Counting the bound states of the well r e^(−r) + 4e^(−4r)

In the continuum in three dimensions, H = −∇² + V(r) (ħ = 1, mass ½), with V(r) = −50(r e^(−r) + 4e^(−4r)). For E = 0, −4 and −10, limit the number N(ℓ) of levels below E with angular momentum ℓ, and the total Σ(2ℓ + 1)N(ℓ).

Limits and their constants are rounded outwards to the digits shown (lower ones down, upper ones up), before being turned into whole counts. The tables' limits and the percentages come from the printed numbers.

In t = ln r, N(ℓ) counts the levels of −d²/dt² − q below −λ², where λ = ℓ + ½ and q = r²(E − V). At E = 0, q = 50r²(r + 4e^(−3r))e^(−r), which peaks at r ≈ 3.0. As q ≤ 67.23 ≤ 8.5², only ℓ ≤ 7 can count (Hardy). Each nodal interval needs its own share of ∫q₊^p dt, where q₊ = max(q, 0) (Bargmann for p = 1, otherwise Glaser–Martin–Grosse–Thirring):
∫q₊ dt = 225/2 = 112.5, times 1/2, gives N ≤ 56.25/λ
∫q₊² dt = 783951/160 ≈ 4899.7, times 3/16, gives N ≤ 918.7/λ³
∫q₊⁴ dt ≈ 1.5083×10⁷, times 945/8192, gives N ≤ 1740000/λ⁷
∫√q₊ dt ≈ 21.755, times 2/π, gives N ≤ 13.85, as V is monotonic (Calogero–Cohn)
Solvable wells in t, with y ∝ r^b, give both limits. Morse's c + A(2y − y²) has ⌈(√A − √(λ² − c))/|b| − ½⌉ levels. Pöschl and Teller's c + Ay/(1 + y)² has ⌈(√(A + b²/4) − 2√(λ² − c))/b − ½⌉ levels. A negative count means none. Interval arithmetic proves:
(a) Aimed at ℓ = 5, y = √(r/3) allows q ≥ −236.15 + 300(2y − y²), so N ≥ ⌈34.141 − 2√(λ² + 236.15)⌉.
(b) Aimed at ℓ = 0, y = (r/3.6)^(5/4) allows q ≥ −0.13 + 56(2y − y²), so N ≥ ⌈5.486 − 4√(λ² + 0.13)/5⌉.
(c) Aimed at ℓ = 5, y = (r/2.9)³ allows q ≤ 15.71 + 216y/(1 + y)², so N ≤ ⌈4.425 − 2√(λ² − 15.71)/3⌉ for λ² > 15.71.
(d) Aimed at ℓ = 0, y = (r/3)^(3/2) allows q ≤ 272y/(1 + y)², so N ≤ ⌈10.507 − 4λ/3⌉.
The table has the three integral limits that depend on λ, which are to be rounded down, and the lettered ones, which are to be rounded up. Then come the range that all the limits prove, Calogero and Cohn's included, and the true N from a validated node count.
ℓ | p=1 | p=2 | p=4 | (a) | (b) | (c) | (d) | proved | N
0 | 112.5 | 7350 | 223000000 | 3.39 | 4.99 | none | 9.85 | 5–10 | 7
1 | 37.5 | 273 | 102000 | 3.26 | 4.25 | none | 8.51 | 5–9 | 6
2 | 22.5 | 58.8 | 2860 | 3.002 | 3.46 | none | 7.18 | 4–8 | 5
3 | 16.1 | 21.5 | 271 | 2.61 | 2.67 | none | 5.85 | 3–6 | 4
4 | 12.5 | 10.1 | 46.6 | 2.11 | 1.87 | 3.01 | 4.51 | 3–4 | 3
5 | 10.3 | 5.53 | 11.5 | 1.49 | 1.07 | 1.89 | 3.18 | 2 | 2
6 | 8.66 | 3.35 | 3.55 | 0.77 | 0.27 | 0.991 | 1.85 | 1 | 1
7 | 7.50 | 2.18 | 1.31 | −0.06 | −0.53 | 0.19 | 0.51 | 0–1 | 1
The total, 155, is bracketed by 5 + 15 + 20 + 21 + 27 + 22 + 13 = 123 and 10 + 27 + 40 + 42 + 36 + 22 + 13 + 15 = 205. For ℓ ≤ 7, Bargmann alone allows 872, and all the integrals 407. Numerically, as λ rises from ½, N drops at λ ≈ 0.7166, 1.8512, 2.8397, 3.8938, 5.1046, 6.3598 and 7.6037. These have Σλ ≈ 28.3694 and Σλ³ ≈ 918.510, which are 50% and 99.98% of their Lieb–Thirring limits, 56.25 and 918.7.

At E = −4, q = −4r² + 50r³e^(−r) + 200r²e^(−4r), which peaks at r ≈ 2.3 and vanishes at 3.88. As q ≤ 39.94 ≤ 6.5², only ℓ ≤ 5 can count. The integrals are about 56.769, 1426.3, 1505400 and 14.318, so N ≤ 28.39/λ, 267.5/λ³, 173700/λ⁷ and 9.12.
(a) Aimed at ℓ = 4, y = (r/2.3)^(5/4) allows q ≥ −15.82 + 55(2y − y²), so N ≥ ⌈5.432 − 4√(λ² + 15.82)/5⌉.
(b) Aimed at ℓ = 0, y = (r/2.2)^(5/4) allows q ≥ −0.12 + 29(2y − y²), so N ≥ ⌈3.808 − 4√(λ² + 0.12)/5⌉.
(c) Aimed at ℓ = 4, y = (r/2.1)⁴ allows q ≤ 12.11 + 128y/(1 + y)², so N ≤ ⌈2.373 − √(λ² − 12.11)/2⌉ for λ² > 12.11.
(d) Aimed at ℓ = 0, y = r/3.7 allows q ≤ 50(2y − y²), so N ≤ ⌈6.572 − λ⌉.
ℓ | p=1 | p=2 | p=4 | (a) | (b) | (c) | (d) | proved | N
0 | 56.8 | 2140 | 22300000 | 2.22 | 3.32 | none | 6.08 | 4–7 | 4
1 | 18.93 | 79.3 | 10200 | 2.03 | 2.57 | none | 5.08 | 3–6 | 4
2 | 11.4 | 17.2 | 285 | 1.67 | 1.78 | none | 4.08 | 2–5 | 3
3 | 8.12 | 6.24 | 26.998 | 1.19 | 0.99 | 2.19 | 3.08 | 2–3 | 2
4 | 6.31 | 2.94 | 4.65 | 0.62 | 0.19 | 0.95 | 2.08 | 1 | 1
5 | 5.17 | 1.61 | 1.15 | 0.002 | −0.61 | 0.25 | 1.08 | 1 | 1
The total, 65, is bracketed by 4 + 9 + 10 + 14 + 9 + 11 = 57 and 7 + 18 + 25 + 21 + 9 + 11 = 91.

At E = −10, q = 10r²(−1 + 5r e^(−r) + 20e^(−4r)), which peaks at r ≈ 1.7 and vanishes at 2.54. As q ≤ 16.66 ≤ 4.5², only ℓ ≤ 3 can count. The integrals are about 26.877, 283.63, 48387 and 9.9985, so N ≤ 13.44/λ, 53.19/λ³, 5582/λ⁷ and 6.37.
(a) Aimed at ℓ = 2, y = (r/1.6)^(3/2) allows q ≥ −0.05 + 16(2y − y²), so N ≥ ⌈13/6 − 2√(λ² + 0.05)/3⌉.
(b) Aimed at ℓ = 0, y = (r/1.3)^(5/4) allows q ≥ −0.1 + 13(2y − y²), so N ≥ ⌈2.384 − 4√(λ² + 0.1)/5⌉.
(c) Aimed at ℓ = 0, y = r/1.5 allows q ≤ 17(2y − y²), so N ≤ ⌈3.624 − λ⌉.
ℓ | p=1 | p=2 | p=4 | (a) | (b) | (c) | proved | N
0 | 26.9 | 426 | 715000 | 1.80 | 1.91 | 3.13 | 2–4 | 3
1 | 8.96 | 15.8 | 327 | 1.15 | 1.15 | 2.13 | 2–3 | 2
2 | 5.38 | 3.41 | 9.15 | 0.49 | 0.36 | 1.13 | 1–2 | 1
3 | 3.84 | 1.25 | 0.87 | −0.18 | −0.43 | 0.13 | 0 | 0
The total, 14, is bracketed by 2 + 6 + 5 = 13 and 4 + 9 + 10 = 23.